Casimir inequalities for the spin-(1, ½, 1) Heisenberg ladder with decorated rungs

Each cell n ∈ ℤ has spins aₙ, bₙ and cₙ of lengths 1, ½ and 1 (ħ = 1), and

H = Σₙ [2 (aₙ·aₙ₊₁ + cₙ·cₙ₊₁) + 3 (aₙ·bₙ + bₙ·cₙ)].

Bound the ground-state energy per cell, e, in exact rationals by adding angular momenta.

Bounds and percentage ranges are rounded outwards (lower ends down, upper ends up). The gap and percentages come from the printed bounds.

Averaged over n, let x = ⟨aₙ·aₙ₊₁ + cₙ·cₙ₊₁⟩/2 and y = ⟨aₙ·bₙ + bₙ·cₙ⟩/2, so that e = 4x + 6y. A block here is two groups of spins, with one coupling inside each and one between them. The pairs in a group of total length A add up to [A(A + 1) − Σs(s + 1)]/2, and groups of lengths A ≥ B have a scalar product in [−B(A + 1), AB]. A block's lowest level, averaged over its images under the lattice's symmetries, is a linear inequality on the means, and a linear program combines these.

Single bonds give x ≥ −2 and y ≥ −1, so e ≥ −8 − 6 = −14.

Blocks of three spins:
- a₂·(a₁ + a₃) ≥ −1×(2 + 1), so x ≥ −3/2 (the last optimum had −2).
- b₁·(a₁ + c₁) ≥ −½×(2 + 1), so y ≥ −3/4 (was −1).
Then e = 4x + 6y ≥ −6 − 9/2 = −21/2 = −10.5. An optimal point is x = −3/2, y = −3/4.

Blocks of four spins:
- a₂·(a₁ + b₂ + a₃) ≥ −1×(5/2 + 1), so 2x + y ≥ −7/2 (was −15/4).
Then e = 2(2x + y) + 4y ≥ −7 − 3 = −10. An optimal point is x = −11/8, y = −3/4. Such blocks of five or six gain nothing in x and y alone.

All two-group blocks of up to six among seven consecutive spins (ordered a₁, b₁, c₁, a₂, …), with 10 unknowns, stay at −10.

From above, take products of blocks in which two groups at full length are coupled to their least total spin. The projection theorem gives the moments, and a bond between blocks has their product. Periods of 1, 2 and 3 cells were searched.
- Single spins, repeated every two cells: point a₁, c₁, b₂ up and b₁, a₂, c₂ down. Then x = −1 and y = −1/2, so e ≤ −7.
- Pairs: nothing lower was found.
- Up to five spins, repeated every two cells: couple a₁ + c₁ (spin 2) with b₁ to total spin 3/2, pointing up, so that, for example, ⟨a₁·b₁⟩ = −3/4, ⟨aᶻ₁⟩ = 9/10 and ⟨bᶻ₁⟩ = −3/10; likewise a₂ + c₂ with b₂, pointing down. Then x = −81/100 and y = −3/4, so e ≤ −387/50 = −7.74.

Numerically, locally translation-invariant density matrices on 8 spins certify e ≥ −9.574 (2 s for the best cluster tried), and a matrix-product state of bond dimension 32 certifies e ≤ −9.132 (4 s). The gap between the rational bounds −10 and −387/50 is 2.26, about 25% of |e| ≈ 9.132. By the numerical bounds, the rational lower bound's own error is 18 to 39% of that gap.

The matrix-product state has x = −1.230 and y = −0.702 (uncertified). Its excess over −10, which includes its own error, is the sum of each inequality's slack times its multiplier:

inequality | slack | multiplier | product
2x + y ≥ −7/2 | 0.338 | 2 | 0.676
y ≥ −3/4 | 0.048 | 4 | 0.192

These products, from the rounded means, add up to 0.868.

With coupling J on the y bonds, e = 4x + 2Jy. The inequalities above give:

J | optimal x, y | e ≥
0 to 1 | −3/2, −1/2 | −6 − J
1 to 8 | −11/8, −3/4 | −11/2 − (3/2)J